Which orbitals need the T2′ condition

Example 1: ozone, in 6-31G

Ozone (O₃, SMILES O=[O+][O-], with its heavy atoms numbered from the left). Its nuclei are fixed at these points, in Å:
O1 0 −1.073 0.205
O2 0 0 −0.41
O3 0 1.073 0.205
We keep 18 electrons in 24 localized RHF/6-31G orbitals, and freeze 6 core electrons. Filled in Hartree–Fock: 1 = s(O1), 2 = p(O1), 3 = σ(O1–O2), 4 = πx(O1–O2), 5 = sp(O2), 6 = σ(O2–O3), 7 = πx(O2–O3), 8 = s(O3), 9 = p(O3). Empty: 10 = σ*(O1–O2), 11 = πx*(O1–O2–O3), 12 = σ*(O2–O3). Outer (empty, and beyond the valence shells): 13–16 = s, px, py, pz on O1; 17–20 = s, px, py, pz on O2; 21–24 = s, px, py, pz on O3.

H is the Hamiltonian in these orbitals, defined by its integrals rounded to doubles, and E₀ is its lowest singlet energy, in this finite basis and not the continuum. Energies are in millihartree, measured from the Hartree–Fock energy, rounded to −224.13817 hartree. Hartree–Fock means the solution that our iterations reach, which need not be the lowest. Bounds are proved, rounding errors included, and other numbers are only computed. The bounds are rounded outwards, and the windows between them come from the printed numbers, as do percentages. A solve can stop short of its optimum, usually by under 0.1 millihartree, so two solves of the same program can differ slightly.

A lower bound L comes from a semidefinite program that writes H − L as a sum of squares, plus terms that vanish at this electron number and spin. The P, Q and G conditions supply the squares O†O in which O is a sum of terms a_p a_q (P), of terms a†_p a†_q (Q), or of terms a†_p a_q and a constant (G). The T2′ condition supplies (C + u)†(C + u) + (C + v)(C + v)†, whose three-body parts cancel. Here C is a sum of cubic terms a†_p a_q a_r, and u and v are sums of single annihilators. We use the doublet part of T2′, in which C has spin ½ and is a sum of terms E_pq a_r, where E_pq = a†_p↑ a_q↑ + a†_p↓ a_q↓. The dual program minimizes the energy over one- and two-electron density matrices that give the vanishing terms a zero mean and no allowed square a negative one. No real state need have these relaxed density matrices. A square's mean is a quadratic form in its coefficients, so each condition says that this form's matrix has no negative eigenvalue. To write it, we normal-order the terms with respect to Hartree–Fock, and count distinct products of spin-orbital operators as orthonormal.

An upper bound comes from a trial state, for which we try two or more choices of orbitals and starting point, suggested by a rough solve with T2′, and keep the most promising. Apart from the bound, we compute the state's second-order perturbation correction, from a random sample of its terms if there are too many to sum.

A selected-CI trial state of about 500,000 determinants in natural orbitals gives E₀ ≤ −443.6, and second-order perturbation theory would lower its energy by 8.9. P, Q and G give E₀ ≥ −561.4, so the window between the bounds is 117.8 wide.

The whole T2′ matrix has rows for 24³ = 13824 index triples pqr. It gives E₀ ≥ −458.1, a window of 14.5. To see which orbitals it needs, we now allow only the triples with at least two indices in a set A, and let u and v range over all orbitals. Each round tries adding each group of orbitals to A, and also loosening the rule so that a triple needs one index fewer in A, and keeps the change that gains most per new triple. Where two tries are the same up to symmetry, we may solve just one. We stop once we have 94% of the whole matrix's gain or 70% of its triples, or when only one group is left. A group's change in occupation is the sum of |occupation − Hartree–Fock occupation| over its orbitals.
group | orbitals | change in occupation in the trial state | in the relaxed density matrices of P, Q and G
filled(O1) | 1, 2 | 0.045 | 0.105
σ(O1–O2) | 3, 10 | 0.100 | 0.129
πx(O1–O2) | 4 | 0.134 | 0.155
sp(O2) | 5 | 0.026 | 0.055
σ(O2–O3) | 6, 12 | 0.100 | 0.129
πx(O2–O3) | 7 | 0.134 | 0.155
filled(O3) | 8, 9 | 0.045 | 0.105
πx(O1–O2–O3) | 11 | 0.245 | 0.354
outer(O1) | 13–16 | 0.035 | 0.056
outer(O2) | 17–20 | 0.029 | 0.048
outer(O3) | 21–24 | 0.035 | 0.056

Before trying a change, we find the lowest and the fifth-lowest eigenvalue of the enlarged T2′ matrix at the present relaxed density matrices, in thousandths. A negative eigenvalue is a violation, and any above −0.05 is shown as 0. We also find the excess pair energy: how much lower the relaxed density matrices put the mean of H's double excitations ij → ab, from occupied to empty orbitals, than the trial state does. It counts the excitations whose four indices would contain an allowed triple for the first time. We leave it out where it is negligible for every change, and altogether if the relaxed one-electron density matrix, with either none or all of the triples, is far from the trial state's.

Round 1, with A empty.
change | new triples | lowest eigenvalue | fifth | excess pair energy
filled(O1) | 272 | −1.3 | 0 | 13.9
σ(O1–O2) | 272 | −0.8 | 0 | 18.7
πx(O1–O2) | 70 | 0 | 0 | 3.1
sp(O2) | 70 | 0 | 0 | 6.8
σ(O2–O3) | 272 | −0.8 | 0 | 18.7
πx(O2–O3) | 70 | 0 | 0 | 3.1
filled(O3) | 272 | −1.3 | 0 | 13.9
πx(O1–O2–O3) | 70 | 0 | 0 | 5.0
outer(O1) | 1024 | −1.4 | −0.5 | 16.0
outer(O2) | 1024 | −0.7 | 0 | 13.0
outer(O3) | 1024 | −1.4 | −0.5 | 16.0
Gains (here and below, from the unrounded bounds), largest first: outer(O1) 0.32, outer(O3) 0.32, filled(O1) 0.01, filled(O3) 0.01, outer(O2) 0.01, σ(O1–O2) 0.00, πx(O1–O2) 0.00, sp(O2) 0.00, σ(O2–O3) 0.00, πx(O2–O3) 0.00, πx(O1–O2–O3) 0.00.
We add outer(O1), which allows 4³ + 3·4²·20 = 1024 triples and gives E₀ ≥ −561.0, a window of 117.4.

Round 2, with A = {13–16}.
change | new triples | lowest eigenvalue | fifth | excess pair energy
filled(O1) | 1136 | −5.3 | −3.3 | 9.6
σ(O1–O2) | 1136 | −5.8 | −2.7 | 21.8
πx(O1–O2) | 526 | −2.8 | −0.8 | 2.6
sp(O2) | 526 | −0.7 | −0.1 | 7.8
σ(O2–O3) | 1136 | −2.0 | −1.4 | 19.8
πx(O2–O3) | 526 | −1.2 | −0.2 | 4.3
filled(O3) | 1136 | −1.8 | −0.5 | 15.0
πx(O1–O2–O3) | 526 | −1.9 | −0.5 | 5.2
outer(O2) | 2560 | −2.2 | −0.8 | 15.1
outer(O3) | 2560 | −1.9 | −0.8 | 16.4
looser rule | 4800 | −7.1 | −4.7 | 8.5
Gains, largest first: looser rule 11.5, σ(O1–O2) 4.4, filled(O1) 4.3, outer(O2) 1.1, πx(O1–O2) 1.0, outer(O3) 0.82, πx(O1–O2–O3) 0.67, σ(O2–O3) 0.62, filled(O3) 0.25, πx(O2–O3) 0.23, sp(O2) 0.18.
We add σ(O1–O2), which allows 6³ + 3·6²·18 = 2160 triples and gives E₀ ≥ −556.7, a window of 113.1.

Round 3, with A = {3, 10, 13–16}.
change | new triples | lowest eigenvalue | fifth | excess pair energy
filled(O1) | 1424 | −5.8 | −3.7 | 5.3
πx(O1–O2) | 682 | −5.4 | −3.1 | 4.1
sp(O2) | 682 | −3.8 | −2.1 | 10.7
σ(O2–O3) | 1424 | −8.1 | −6.4 | 24.2
πx(O2–O3) | 682 | −3.9 | −2.2 | 6.8
filled(O3) | 1424 | −6.1 | −3.4 | 19.0
πx(O1–O2–O3) | 682 | −5.5 | −2.5 | 10.1
outer(O2) | 3040 | −5.9 | −2.9 | 17.5
outer(O3) | 3040 | −3.6 | −2.4 | 17.6
looser rule | 5832 | −18.7 | −9.5 | 18.0
Gains, largest first: looser rule 29.4, filled(O1) 8.1, outer(O2) 6.7, σ(O2–O3) 6.2, πx(O1–O2) 4.7, πx(O1–O2–O3) 4.3, filled(O3) 3.1, outer(O3) 2.9, sp(O2) 2.5, πx(O2–O3) 1.8.
We add πx(O1–O2), which allows 7³ + 3·7²·17 = 2842 triples and gives E₀ ≥ −551.9, a window of 108.3.

Round 4, with A = {3, 4, 10, 13–16}.
change | new triples | lowest eigenvalue | fifth | excess pair energy
filled(O1) | 1532 | −6.7 | −4.7 | 6.9
sp(O2) | 742 | −4.7 | −2.6 | 11.4
σ(O2–O3) | 1532 | −10.0 | −7.1 | 25.7
πx(O2–O3) | 742 | −4.5 | −2.9 | 7.6
filled(O3) | 1532 | −7.2 | −4.3 | 18.6
πx(O1–O2–O3) | 742 | −5.9 | −3.2 | 10.4
outer(O2) | 3208 | −7.1 | −3.7 | 17.4
outer(O3) | 3208 | −5.0 | −3.1 | 18.5
looser rule | 6069 | −21.4 | −13.0 | 21.7
Gains, largest first: looser rule 34.6, filled(O1) 11.3, σ(O2–O3) 10.6, outer(O2) 9.5, πx(O1–O2–O3) 6.1, filled(O3) 5.0, sp(O2) 4.4, outer(O3) 4.3, πx(O2–O3) 3.3.
We add πx(O1–O2–O3), which allows 8³ + 3·8²·16 = 3584 triples and gives E₀ ≥ −545.8, a window of 102.2.

Round 5, with A = {3, 4, 10, 11, 13–16}.
change | new triples | lowest eigenvalue | fifth | excess pair energy
filled(O1) | 1616 | −6.8 | −5.5 | 5.1
sp(O2) | 790 | −5.6 | −3.4 | 10.8
σ(O2–O3) | 1616 | −12.3 | −8.5 | 25.6
πx(O2–O3) | 790 | −10.0 | −5.1 | 8.6
filled(O3) | 1616 | −7.7 | −4.8 | 16.5
outer(O2) | 3328 | −8.7 | −4.1 | 18.2
outer(O3) | 3328 | −7.6 | −3.9 | 17.5
looser rule | 6144 | −19.5 | −15.0 | 21.2
Gains, largest first: looser rule 40.0, σ(O2–O3) 15.9, filled(O1) 14.6, outer(O2) 12.9, filled(O3) 7.0, outer(O3) 6.9, πx(O2–O3) 6.6, sp(O2) 6.3.
We add σ(O2–O3), which allows 10³ + 3·10²·14 = 5200 triples and gives E₀ ≥ −529.9, a window of 86.3.

Round 6, with A = {3, 4, 6, 10–16}.
change | new triples | lowest eigenvalue | fifth | excess pair energy
filled(O1) | 1712 | −6.8 | −4.7 | 3.5
sp(O2) | 850 | −5.3 | −3.6 | 8.0
πx(O2–O3) | 850 | −6.3 | −4.1 | 7.1
filled(O3) | 1712 | −8.4 | −5.6 | 14.4
outer(O2) | 3424 | −8.3 | −4.7 | 15.5
outer(O3) | 3424 | −10.8 | −5.2 | 19.4
looser rule | 5880 | −15.0 | −11.2 | 16.7
Gains, largest first: looser rule 47.3, outer(O2) 20.8, outer(O3) 17.8, filled(O1) 16.6, filled(O3) 14.5, sp(O2) 9.9, πx(O2–O3) 8.7.
We add sp(O2), which allows 11³ + 3·11²·13 = 6050 triples and gives E₀ ≥ −520.0, a window of 76.4.

Round 7, with A = {3–6, 10–16}.
change | new triples | lowest eigenvalue | fifth | excess pair energy
filled(O1) | 1724 | −6.8 | −4.3 | 3.2
πx(O2–O3) | 862 | −4.6 | −3.3 | 8.2
filled(O3) | 1724 | −8.9 | −4.8 | 14.5
outer(O2) | 3400 | −6.1 | −3.9 | 9.9
outer(O3) | 3400 | −10.5 | −4.7 | 18.9
looser rule | 5577 | −13.0 | −9.8 | 14.8
Gains, largest first: looser rule 44.3, outer(O2) 19.0, outer(O3) 18.7, filled(O1) 16.9, filled(O3) 16.3, πx(O2–O3) 11.5.
We add πx(O2–O3), which allows 12³ + 3·12²·12 = 6912 triples and gives E₀ ≥ −508.5, a window of 64.9.

Round 8, with A = {3–7, 10–16}.
change | new triples | lowest eigenvalue | fifth | excess pair energy
filled(O1) | 1712 | −6.4 | −3.5 | 2.9
filled(O3) | 1712 | −9.0 | −6.2 | 18.5
outer(O2) | 3328 | −4.5 | −3.1 | 5.3
outer(O3) | 3328 | −9.7 | −5.5 | 16.6
looser rule | 5184 | −10.0 | −8.0 | 14.0
Gains, largest first: looser rule 39.5, filled(O3) 23.5, outer(O3) 20.3, filled(O1) 16.5, outer(O2) 14.8.
We add filled(O3), which allows 14³ + 3·14²·10 = 8624 triples and gives E₀ ≥ −485.0, a window of 41.4.

Round 9, with A = {3–16}.
change | new triples | lowest eigenvalue | fifth | excess pair energy
filled(O1) | 1616 | −4.9 | −3.2 | 3.3
outer(O2) | 3040 | −3.5 | −2.1 | 2.3
outer(O3) | 3040 | −3.9 | −2.0 | 1.2
looser rule | 4200 | −6.0 | −4.4 | 3.2
Gains, largest first: looser rule 25.8, filled(O1) 15.9, outer(O2) 12.0, outer(O3) 11.6.
We add filled(O1), which allows 16³ + 3·16²·8 = 10240 triples and gives E₀ ≥ −469.1, a window of 25.5.

So 74% of the triples gain 92.3 of the possible 103.3, or 89%.

Example 2: ozone with its O1–O2 and O2–O3 bonds stretched to 3.25 Å, in 6-31G

The definitions and methods carry over from above, with every symbol now referring to this example.

Ozone (O₃, SMILES O=[O+][O-], with its heavy atoms numbered from the left), with its O1–O2 and O2–O3 bonds stretched from 1.24 to 3.25 Å. Its nuclei are fixed at these points, in Å:
O1 0 −2.82 0.539
O2 0 0 −1.077
O3 0 2.82 0.539
We keep 18 electrons in 24 localized RHF/6-31G orbitals, and freeze 6 core electrons. Filled in Hartree–Fock: 1 = s(O1), 2 = px(O1), 3 = p(O1), 4 = s(O2), 5 = py(O2), 6 = pz(O2), 7 = s(O3), 8 = px(O3), 9 = p(O3). Empty: 10 = p′(O1), 11 = px(O2), 12 = p′(O3). Outer (empty, and beyond the valence shells): 13–16 = s, px, py, pz on O1; 17–20 = s, px, py, pz on O2; 21–24 = s, px, py, pz on O3.

Energies are in millihartree, measured from the Hartree–Fock energy, rounded to −223.96978 hartree.

A selected-CI trial state of about 1 million determinants in localized orbitals gives E₀ ≤ −546.2, and second-order perturbation theory would lower its energy by 0.23. P, Q and G give E₀ ≥ −630.4, so the window between the bounds is 84.2 wide.

The whole T2′ matrix has rows for 24³ = 13824 index triples pqr. It gives E₀ ≥ −558.2, a window of 12.0. To see which orbitals it needs, we now allow only the triples with at least two indices in a set A, and let u and v range over all orbitals. Each round tries adding each group of orbitals to A, and keeps the change that gains most.
group | orbitals | change in occupation in the trial state | in the relaxed density matrices of P, Q and G
filled(O1) | 1–3 | 1.034 | 1.372
filled(O2) | 4–6 | 1.031 | 1.370
filled(O3) | 7–9 | 2.022 | 1.372
p′(O1) | 10 | 0.993 | 1.312
px(O2) | 11 | 0.994 | 1.322
p′(O3) | 12 | 1.981 | 1.312
outer(O1) | 13–16 | 0.039 | 0.056
outer(O2) | 17–20 | 0.040 | 0.057
outer(O3) | 21–24 | 0.039 | 0.056

We start with filled(O3), where the trial state changes the occupations most. That allows 3³ + 3·3²·21 = 594 triples and gives E₀ ≥ −628.5, a window of 82.3.

Round 1, with A = {7–9}.
change | new triples | lowest eigenvalue | fifth
filled(O1) | 1566 | −60.1 | −41.2
filled(O2) | 1566 | −69.4 | −57.3
p′(O1) | 430 | −21.9 | −10.1
px(O2) | 430 | −44.3 | −28.9
p′(O3) | 430 | −56.2 | −43.0
outer(O1) | 2248 | −3.5 | −2.2
outer(O2) | 2248 | −4.4 | −2.2
outer(O3) | 2248 | −6.2 | −3.8
Gains (here and below, from the unrounded bounds), largest first: p′(O3) 14.6, outer(O3) 14.1, filled(O2) 2.6, outer(O2) 2.2, filled(O1) 2.1, outer(O1) 2.0, px(O2) 0.02, p′(O1) 0.00.
We add p′(O3), which allows 4³ + 3·4²·20 = 1024 triples and gives E₀ ≥ −613.9, a window of 67.7.

Round 2, with A = {7–9, 12}.
change | new triples | lowest eigenvalue | fifth
filled(O1) | 1818 | −60.5 | −27.9
filled(O2) | 1818 | −71.5 | −60.7
p′(O1) | 526 | −26.3 | −9.1
px(O2) | 526 | −61.5 | −28.8
outer(O1) | 2560 | −4.1 | −2.2
outer(O2) | 2560 | −6.0 | −2.9
outer(O3) | 2560 | −5.4 | −3.5
Gains, largest first: outer(O3) 6.2, filled(O2) 3.5, outer(O2) 2.8, filled(O1) 2.3, outer(O1) 2.3, px(O2) 0.12, p′(O1) 0.02.
We add outer(O3), which allows 8³ + 3·8²·16 = 3584 triples and gives E₀ ≥ −607.7, a window of 61.5.

Round 3, with A = {7–9, 12, 21–24}.
change | new triples | lowest eigenvalue | fifth
filled(O1) | 2466 | −62.2 | −26.1
filled(O2) | 2466 | −73.8 | −52.1
p′(O1) | 790 | −22.0 | −10.5
px(O2) | 790 | −55.4 | −19.8
outer(O1) | 3328 | −4.3 | −2.3
outer(O2) | 3328 | −7.5 | −2.6
Gains, largest first: filled(O2) 3.8, outer(O2) 3.2, filled(O1) 2.4, outer(O1) 2.3, px(O2) 0.18, p′(O1) 0.13.
We add filled(O2), which allows 11³ + 3·11²·13 = 6050 triples and gives E₀ ≥ −603.9, a window of 57.7.

Round 4, with A = {4–9, 12, 21–24}.
change | new triples | lowest eigenvalue | fifth
filled(O1) | 2574 | −112.8 | −68.3
p′(O1) | 862 | −84.3 | −41.1
px(O2) | 862 | −103.2 | −35.8
outer(O1) | 3400 | −6.4 | −3.6
outer(O2) | 3400 | −8.5 | −4.4
Gains, largest first: outer(O2) 15.0, px(O2) 14.8, outer(O1) 3.2, filled(O1) 3.0, p′(O1) 0.41.
We add outer(O2), which allows 15³ + 3·15²·9 = 9450 triples and gives E₀ ≥ −589.0, a window of 42.8.

Round 5, with A = {4–9, 12, 17–24}.
change | new triples | lowest eigenvalue | fifth
filled(O1) | 2214 | −58.3 | −38.8
p′(O1) | 790 | −40.5 | −25.2
px(O2) | 790 | −58.3 | −22.4
outer(O1) | 2824 | −6.9 | −3.1
Gains, largest first: px(O2) 6.2, outer(O1) 4.3, filled(O1) 4.0, p′(O1) 0.64.
We add px(O2), which allows 16³ + 3·16²·8 = 10240 triples and gives E₀ ≥ −582.7, a window of 36.5.

So 74% of the triples gain 47.7 of the possible 72.2, or 66%.

Example 3: nitrous acid with its O1–N–O3 angle at 180°, in 6-31G

The definitions and methods carry over from above, with every symbol now referring to this example.

Nitrous acid (HNO₂, SMILES ON=O, with its heavy atoms numbered from the left), with its O1–N–O3 angle set to 180°. Its nuclei are fixed at these points, in Å:
O1 0.351 −1.161 0
N 0.006 0.123 0
O3 −0.305 1.276 0
H −0.414 −1.782 0
We keep 18 electrons in 26 localized RHF/6-31G orbitals, and freeze 6 core electrons. Filled in Hartree–Fock: 1 = sp(O1), 2 = pz(O1), 3 = σ(O1–N), 4 = σ(O1–H), 5 = p(N), 6 = σ(N–O3), 7 = πz(N–O3), 8 = s(O3), 9 = p(O3). Empty: 10 = σ*(O1–N), 11 = σ*(O1–H), 12 = σ*(N–O3), 13 = πz*(N–O3). Outer (empty, and beyond the valence shells): 14–17 = s, px, py, pz on O1; 18–21 = s, px, py, pz on N; 22–25 = s, px, py, pz on O3; 26 = s on H.

Energies are in millihartree, measured from the Hartree–Fock energy, rounded to −204.33873 hartree.

A selected-CI trial state of about 1 million determinants in localized orbitals gives E₀ ≤ −374.6, and second-order perturbation theory would lower its energy by 4.1. P, Q and G give E₀ ≥ −515.7, so the window between the bounds is 141.1 wide.

The whole T2′ matrix has rows for 26³ = 17576 index triples pqr. It gives E₀ ≥ −385.9, a window of 11.3. To see which orbitals it needs, we now allow only the triples with all three indices in a set A, and let u and v range over all orbitals. Each round tries adding each group of orbitals to A, and also loosening the rule so that a triple needs one index fewer in A, and keeps the change that gains most per new triple.
group | orbitals | change in occupation in the trial state | in the relaxed density matrices of P, Q and G
filled(O1) | 1, 2 | 0.059 | 0.143
σ(O1–N) | 3, 10 | 0.099 | 0.298
σ(O1–H) | 4, 11 | 0.062 | 0.162
p(N) | 5 | 0.062 | 0.516
σ(N–O3) | 6, 12 | 0.074 | 0.170
πz(N–O3) | 7, 13 | 0.224 | 0.674
filled(O3) | 8, 9 | 0.053 | 0.389
outer s(O1) | 14 | 0.006 | 0.011
outer p(O1) | 15–17 | 0.027 | 0.043
outer s(N) | 18 | 0.005 | 0.027
outer p(N) | 19–21 | 0.023 | 0.045
outer s(O3) | 22 | 0.007 | 0.012
outer p(O3) | 23–25 | 0.029 | 0.048
outer(H) | 26 | 0.002 | 0.012

We start with σ(O1–N) and πz(N–O3), where the trial state changes the occupations most. That allows 4³ = 64 triples and gives E₀ ≥ −515.7, a window of 141.1.

Round 1, with A = {3, 7, 10, 13}.
change | new triples | lowest eigenvalue | fifth
filled(O1) | 152 | −2.4 | 0
σ(O1–H) | 152 | −1.2 | 0
p(N) | 61 | −0.4 | 0
σ(N–O3) | 152 | −5.6 | −2.5
filled(O3) | 152 | −1.9 | 0
outer s(O1) | 61 | −0.1 | 0
outer p(O1) | 279 | −0.7 | 0
outer s(N) | 61 | −0.4 | 0
outer p(N) | 279 | −1.5 | 0
outer s(O3) | 61 | −0.1 | 0
outer p(O3) | 279 | −1.2 | 0
outer(H) | 61 | −0.1 | 0
looser rule | 1056 | −10.6 | −6.6
Gains (here and below, from the unrounded bounds), largest first: looser rule 2.7, σ(N–O3) 0.94, filled(O1) 0.06, filled(O3) 0.03, outer p(N) 0.03, outer p(O3) 0.02, σ(O1–H) 0.01, p(N) 0.01, outer p(O1) 0.01, outer s(N) 0.01, outer s(O1) 0.00, outer s(O3) 0.00, outer(H) 0.00.
We add σ(N–O3), which allows 6³ = 216 triples and gives E₀ ≥ −514.8, a window of 140.2.

Round 2, with A = {3, 6, 7, 10, 12, 13}.
change | new triples | lowest eigenvalue | fifth
filled(O1) | 296 | −6.2 | −4.2
σ(O1–H) | 296 | −4.2 | −1.9
p(N) | 127 | −5.6 | −0.8
filled(O3) | 296 | −7.7 | −3.0
outer s(O1) | 127 | −0.5 | −0.1
outer p(O1) | 513 | −2.5 | −1.0
outer s(N) | 127 | −3.2 | −1.5
outer p(N) | 513 | −3.9 | −2.0
outer s(O3) | 127 | −0.8 | −0.2
outer p(O3) | 513 | −3.8 | −2.3
outer(H) | 127 | −0.7 | −0.2
looser rule | 2160 | −17.4 | −10.2
Gains, largest first: looser rule 13.7, filled(O3) 2.7, filled(O1) 1.6, outer p(O3) 1.6, outer p(N) 1.2, p(N) 1.1, outer s(N) 0.83, σ(O1–H) 0.73, outer p(O1) 0.43, outer s(O3) 0.20, outer s(O1) 0.07, outer(H) 0.07.
We add filled(O3), which allows 8³ = 512 triples and gives E₀ ≥ −512.0, a window of 137.4.

Round 3, with A = {3, 6–10, 12, 13}.
change | new triples | lowest eigenvalue | fifth
filled(O1) | 488 | −9.0 | −6.1
σ(O1–H) | 488 | −7.6 | −4.8
p(N) | 217 | −24.1 | −6.4
outer s(O1) | 217 | −2.7 | −0.4
outer p(O1) | 819 | −3.9 | −1.6
outer s(N) | 217 | −3.9 | −2.5
outer p(N) | 819 | −7.8 | −3.3
outer s(O3) | 217 | −3.2 | −1.5
outer p(O3) | 819 | −9.3 | −5.1
outer(H) | 217 | −2.8 | −0.4
looser rule | 3456 | −29.4 | −16.9
Gains, largest first: looser rule 39.4, outer p(O3) 9.2, p(N) 6.7, outer p(N) 3.9, filled(O1) 3.6, outer s(N) 2.2, σ(O1–H) 2.1, outer s(O3) 1.7, outer p(O1) 1.2, outer s(O1) 0.23, outer(H) 0.22.
We add p(N), which allows 9³ = 729 triples and gives E₀ ≥ −505.4, a window of 130.8.

Round 4, with A = {3, 5–10, 12, 13}.
change | new triples | lowest eigenvalue | fifth
filled(O1) | 602 | −15.2 | −8.9
σ(O1–H) | 602 | −12.0 | −7.4
outer s(O1) | 271 | −0.9 | −0.5
outer p(O1) | 999 | −4.2 | −2.7
outer s(N) | 271 | −3.6 | −1.9
outer p(N) | 999 | −6.9 | −4.5
outer s(O3) | 271 | −2.7 | −1.5
outer p(O3) | 999 | −8.2 | −5.7
outer(H) | 271 | −1.1 | −0.5
looser rule | 4131 | −26.9 | −19.8
Gains, largest first: looser rule 52.4, outer p(O3) 12.4, outer p(N) 9.2, filled(O1) 6.3, σ(O1–H) 4.3, outer s(N) 3.3, outer s(O3) 2.6, outer p(O1) 2.2, outer s(O1) 0.45, outer(H) 0.38.
We loosen the rule to at least two indices in A, which allows 9³ + 3·9²·17 = 4860 triples and gives E₀ ≥ −453.0, a window of 78.4.

Round 5, with A = {3, 5–10, 12, 13}.
change | new triples | lowest eigenvalue | fifth
filled(O1) | 1916 | −8.3 | −5.8
σ(O1–H) | 1916 | −12.3 | −6.9
outer s(O1) | 940 | −2.5 | −1.2
outer p(O1) | 2916 | −6.6 | −3.4
outer s(N) | 940 | −3.3 | −2.1
outer p(N) | 2916 | −5.6 | −3.4
outer s(O3) | 940 | −3.1 | −1.5
outer p(O3) | 2916 | −4.8 | −2.3
outer(H) | 940 | −1.6 | −1.2
looser rule | 7803 | −15.0 | −10.6
Gains, largest first: looser rule 45.7, filled(O1) 17.7, σ(O1–H) 15.8, outer p(O3) 12.8, outer p(N) 12.7, outer p(O1) 11.5, outer s(N) 6.3, outer s(O3) 6.2, outer s(O1) 2.8, outer(H) 1.6.
We add filled(O1), which allows 11³ + 3·11²·15 = 6776 triples and gives E₀ ≥ −435.3, a window of 60.7.

Round 6, with A = {1–3, 5–10, 12, 13}.
change | new triples | lowest eigenvalue | fifth
σ(O1–H) | 2012 | −11.3 | −5.1
outer s(O1) | 1000 | −3.0 | −1.5
outer p(O1) | 3024 | −5.6 | −3.3
outer s(N) | 1000 | −3.0 | −1.5
outer p(N) | 3024 | −4.0 | −2.3
outer s(O3) | 1000 | −3.0 | −1.6
outer p(O3) | 3024 | −4.4 | −2.0
outer(H) | 1000 | −1.5 | −1.0
looser rule | 7425 | −10.3 | −7.2
Gains, largest first: looser rule 41.9, σ(O1–H) 22.9, outer p(O1) 14.0, outer p(O3) 11.9, outer p(N) 11.6, outer s(O3) 6.0, outer s(N) 5.9, outer s(O1) 5.3, outer(H) 2.0.
We add σ(O1–H), which allows 13³ + 3·13²·13 = 8788 triples and gives E₀ ≥ −412.5, a window of 37.9.

Round 7, with A = {1–13}.
change | new triples | lowest eigenvalue | fifth
outer s(O1) | 1012 | −1.9 | −1.0
outer p(O1) | 2988 | −3.9 | −1.7
outer s(N) | 1012 | −2.8 | −1.5
outer p(N) | 2988 | −3.5 | −2.0
outer s(O3) | 1012 | −2.9 | −1.6
outer p(O3) | 2988 | −4.1 | −1.9
outer(H) | 1012 | −1.0 | −0.3
looser rule | 6591 | −5.9 | −4.3
Gains, largest first: looser rule 26.2, outer p(O3) 10.8, outer p(N) 10.0, outer p(O1) 9.1, outer s(O3) 5.6, outer s(N) 5.2, outer s(O1) 3.9, outer(H) 1.5.
We add outer s(O3), which allows 14³ + 3·14²·12 = 9800 triples and gives E₀ ≥ −406.8, a window of 32.2.

Round 8, with A = {1–13, 22}.
change | new triples | lowest eigenvalue | fifth
outer s(O1) | 1000 | −1.9 | −0.9
outer p(O1) | 2916 | −3.8 | −1.5
outer s(N) | 1000 | −2.6 | −1.4
outer p(N) | 2916 | −3.1 | −2.1
outer p(O3) | 2916 | −3.2 | −1.1
outer(H) | 1000 | −0.9 | −0.3
looser rule | 6048 | −4.9 | −3.6
Gains, largest first: looser rule 20.6, outer p(O1) 8.7, outer p(N) 8.6, outer p(O3) 7.2, outer s(N) 4.6, outer s(O1) 3.8, outer(H) 1.5.
We add outer s(N), which allows 15³ + 3·15²·11 = 10800 triples and gives E₀ ≥ −402.2, a window of 27.6.

Round 9, with A = {1–13, 18, 22}.
change | new triples | lowest eigenvalue | fifth
outer s(O1) | 976 | −1.8 | −0.8
outer p(O1) | 2808 | −3.6 | −1.5
outer p(N) | 2808 | −2.3 | −0.8
outer p(O3) | 2808 | −2.9 | −1.0
outer(H) | 976 | −0.9 | −0.2
looser rule | 5445 | −4.3 | −2.7
Gains, largest first: looser rule 15.9, outer p(O1) 7.9, outer p(O3) 6.3, outer p(N) 5.8, outer s(O1) 3.5, outer(H) 1.3.
We add outer s(O1), which allows 16³ + 3·16²·10 = 11776 triples and gives E₀ ≥ −398.7, a window of 24.1.

Round 10, with A = {1–14, 18, 22}.
change | new triples | lowest eigenvalue | fifth
outer p(O1) | 2664 | −2.7 | −0.9
outer p(N) | 2664 | −2.2 | −0.7
outer p(O3) | 2664 | −2.7 | −0.9
outer(H) | 940 | −0.9 | −0.2
looser rule | 4800 | −3.8 | −2.2
Gains, largest first: looser rule 12.5, outer p(O3) 6.0, outer p(O1) 5.6, outer p(N) 5.0, outer(H) 1.2.
We loosen the rule to at least one index in A, which allows 26³ − 10³ = 16576 triples and gives E₀ ≥ −386.2, a window of 11.6.

So 94% of the triples gain 129.5 of the possible 129.8, or 100%.

Example 4: methyl hydroperoxide with its C–O2 bond stretched to 1.85 Å, in the valence orbitals of 6-31G

The definitions and methods carry over from above, with every symbol now referring to this example.

Methyl hydroperoxide (CH₄O₂, SMILES COO, with its heavy atoms numbered from the left), with its C–O2 bond stretched from 1.40 to 1.85 Å. Its nuclei are fixed at these points, in Å:
C −0.354 1.397 0
O2 0.651 −0.157 0
O3 −0.236 −1.279 0
H4 −0.98 1.464 −0.894
H5 −0.98 1.464 0.894
H6 0.388 2.194 0
H7 0.379 −2.022 0
We keep 20 electrons in 16 localized RHF/6-31G valence orbitals, freeze 6 core electrons and leave out everything beyond the span of the intrinsic atomic orbitals (built on a minimal ANO-RCC basis). Filled in Hartree–Fock: 1 = σ(C–O2), 2 = σ(C–H4), 3 = σ(C–H5), 4 = σ(C–H6), 5 = s(O2), 6 = p(O2), 7 = σ(O2–O3), 8 = sp(O3), 9 = p(O3), 10 = σ(O3–H7). Empty: 11 = σ*(C–O2), 12 = σ*(C–H4), 13 = σ*(C–H5), 14 = σ*(C–H6), 15 = σ*(O2–O3), 16 = σ*(O3–H7).

Energies are in millihartree, measured from the Hartree–Fock energy, rounded to −189.66020 hartree.

A selected-CI trial state of about 1 million determinants in localized orbitals gives E₀ ≤ −184.6, and second-order perturbation theory would lower its energy by less than 0.01. P, Q and G give E₀ ≥ −223.0, so the window between the bounds is 38.4 wide.

The whole T2′ matrix has rows for 16³ = 4096 index triples pqr. It gives E₀ ≥ −186.0, a window of 1.4. To see which orbitals it needs, we now allow only the triples with all three indices in a set A, and let u and v range over all orbitals. Each round tries adding each group of orbitals to A, and also loosening the rule so that a triple needs one index fewer in A, and keeps the change that gains most per new triple. Where two tries are the same up to symmetry, we may solve just one.
group | orbitals | change in occupation in the trial state | in the relaxed density matrices of P, Q and G
σ(C–O2) | 1, 11 | 0.193 | 0.236
σ(C–H4) | 2, 12 | 0.048 | 0.064
σ(C–H5) | 3, 13 | 0.048 | 0.064
σ(C–H6) | 4, 14 | 0.047 | 0.064
s(O2) | 5 | 0.013 | 0.018
p(O2) | 6 | 0.002 | 0.009
σ(O2–O3) | 7, 15 | 0.140 | 0.159
sp(O3) | 8 | 0.010 | 0.016
p(O3) | 9 | 0.002 | 0.005
σ(O3–H7) | 10, 16 | 0.047 | 0.056

We also find the excess pair energy: how much lower the relaxed density matrices put the mean of H's double excitations ij → ab, from occupied to empty orbitals, than the trial state does. It counts the excitations whose four indices would contain an allowed triple for the first time. We leave it out where it is negligible for every change, and altogether if the relaxed one-electron density matrix, with either none or all of the triples, is far from the trial state's.

We start with σ(C–O2) and σ(O2–O3), where the trial state changes the occupations most. That allows 4³ = 64 triples and gives E₀ ≥ −222.3, a window of 37.7.

Round 1, with A = {1, 7, 11, 15}.
change | new triples | lowest eigenvalue | fifth | excess pair energy
σ(C–H4) | 152 | −6.1 | −4.0 | 5.9
σ(C–H5) | 152 | −6.1 | −4.0 | 5.9
σ(C–H6) | 152 | −7.6 | −4.6 | 5.5
s(O2) | 61 | −2.6 | −1.2 | 1.4
p(O2) | 61 | −0.5 | −0.1 | 2.0
sp(O3) | 61 | −1.6 | −0.7 | 1.0
p(O3) | 61 | −0.2 | 0 | 0.4
σ(O3–H7) | 152 | −6.4 | −4.7 | 3.6
looser rule | 576 | −8.9 | −6.9 | 9.2
Gains (here and below, from the unrounded bounds), largest first: looser rule 3.4, σ(O3–H7) 2.2, σ(C–H6) 1.3, σ(C–H4) 1.0, σ(C–H5) 1.0, s(O2) 0.65, sp(O3) 0.31, p(O2) 0.05, p(O3) 0.02.
We add σ(O3–H7), which allows 6³ = 216 triples and gives E₀ ≥ −220.2, a window of 35.6.

Round 2, with A = {1, 7, 10, 11, 15, 16}.
change | new triples | lowest eigenvalue | fifth | excess pair energy
σ(C–H4) | 296 | −7.7 | −4.4 | 5.9
σ(C–H5) | 296 | −7.7 | −4.4 | 5.9
σ(C–H6) | 296 | −10.4 | −5.7 | 5.5
s(O2) | 127 | −3.1 | −1.6 | 1.4
p(O2) | 127 | −0.7 | −0.1 | 2.0
sp(O3) | 127 | −3.0 | −2.1 | 1.2
p(O3) | 127 | −0.6 | −0.2 | 0.7
looser rule | 1080 | −10.0 | −7.7 | 8.7
Gains, largest first: looser rule 6.3, sp(O3) 2.3, σ(C–H6) 1.9, s(O2) 1.5, σ(C–H4) 1.3, σ(C–H5) 1.3, p(O3) 0.18, p(O2) 0.16.
We add sp(O3), which allows 7³ = 343 triples and gives E₀ ≥ −217.9, a window of 33.3.

Round 3, with A = {1, 7, 8, 10, 11, 15, 16}.
change | new triples | lowest eigenvalue | fifth | excess pair energy
σ(C–H4) | 386 | −8.3 | −4.5 | 6.0
σ(C–H5) | 386 | −8.3 | −4.5 | 6.0
σ(C–H6) | 386 | −11.2 | −6.3 | 5.4
s(O2) | 169 | −3.1 | −1.8 | 1.3
p(O2) | 169 | −0.9 | −0.2 | 2.2
p(O3) | 169 | −1.2 | −0.5 | 0.9
looser rule | 1323 | −9.7 | −7.6 | 7.8
Gains, largest first: looser rule 4.9, σ(C–H6) 2.2, s(O2) 1.9, σ(C–H4) 1.5, σ(C–H5) 1.5, p(O3) 0.86, p(O2) 0.29.
We add s(O2), which allows 8³ = 512 triples and gives E₀ ≥ −215.9, a window of 31.3.

Round 4, with A = {1, 5, 7, 8, 10, 11, 15, 16}.
change | new triples | lowest eigenvalue | fifth | excess pair energy
σ(C–H4) | 488 | −9.4 | −5.3 | 6.0
σ(C–H5) | 488 | −9.4 | −5.3 | 6.0
σ(C–H6) | 488 | −13.1 | −7.3 | 5.3
p(O2) | 217 | −1.2 | −0.7 | 2.4
p(O3) | 217 | −1.2 | −0.8 | 1.0
looser rule | 1536 | −9.7 | −7.7 | 6.9
Gains, largest first: looser rule 4.0, σ(C–H6) 2.7, σ(C–H4) 1.7, σ(C–H5) 1.7, p(O3) 1.1, p(O2) 0.70.
We add σ(C–H6), which allows 10³ = 1000 triples and gives E₀ ≥ −213.2, a window of 28.6.

Round 5, with A = {1, 4, 5, 7, 8, 10, 11, 14–16}.
change | new triples | lowest eigenvalue | fifth | excess pair energy
σ(C–H4) | 728 | −13.7 | −7.6 | 11.3
σ(C–H5) | 728 | −13.7 | −7.6 | 11.3
p(O2) | 331 | −1.5 | −0.9 | 2.6
p(O3) | 331 | −1.2 | −0.9 | 1.0
looser rule | 1800 | −14.0 | −10.5 | 11.2
Gains, largest first: looser rule 10.0, σ(C–H4) 6.3, σ(C–H5) 6.3, p(O3) 1.3, p(O2) 0.95.
We add σ(C–H4), which allows 12³ = 1728 triples and gives E₀ ≥ −206.9, a window of 22.3.

Round 6, with A = {1, 2, 4, 5, 7, 8, 10–12, 14–16}.
change | new triples | lowest eigenvalue | fifth | excess pair energy
σ(C–H5) | 1016 | −17.2 | −12.7 | 6.3
p(O2) | 469 | −3.1 | −2.2 | 2.0
p(O3) | 469 | −1.4 | −1.0 | 0.9
looser rule | 1728 | −13.6 | −9.7 | 5.7
Gains, largest first: σ(C–H5) 17.7, looser rule 13.4, p(O2) 2.2, p(O3) 1.5.
We add σ(C–H5), which allows 14³ = 2744 triples and gives E₀ ≥ −189.2, a window of 4.6.

Round 7, with A = {1–5, 7, 8, 10–16}.
change | new triples | lowest eigenvalue | fifth | excess pair energy
p(O2) | 631 | −2.4 | −1.5 | 1.0
p(O3) | 631 | −1.2 | −0.8 | 0.7
looser rule | 1176 | −2.9 | −1.7 | 1.7
Gains, largest first: p(O2) 2.7, looser rule 2.3, p(O3) 1.5.
We add p(O2), which allows 15³ = 3375 triples and gives E₀ ≥ −186.6, a window of 2.0.

So 82% of the triples gain 36.4 of the possible 37.0, or 98%.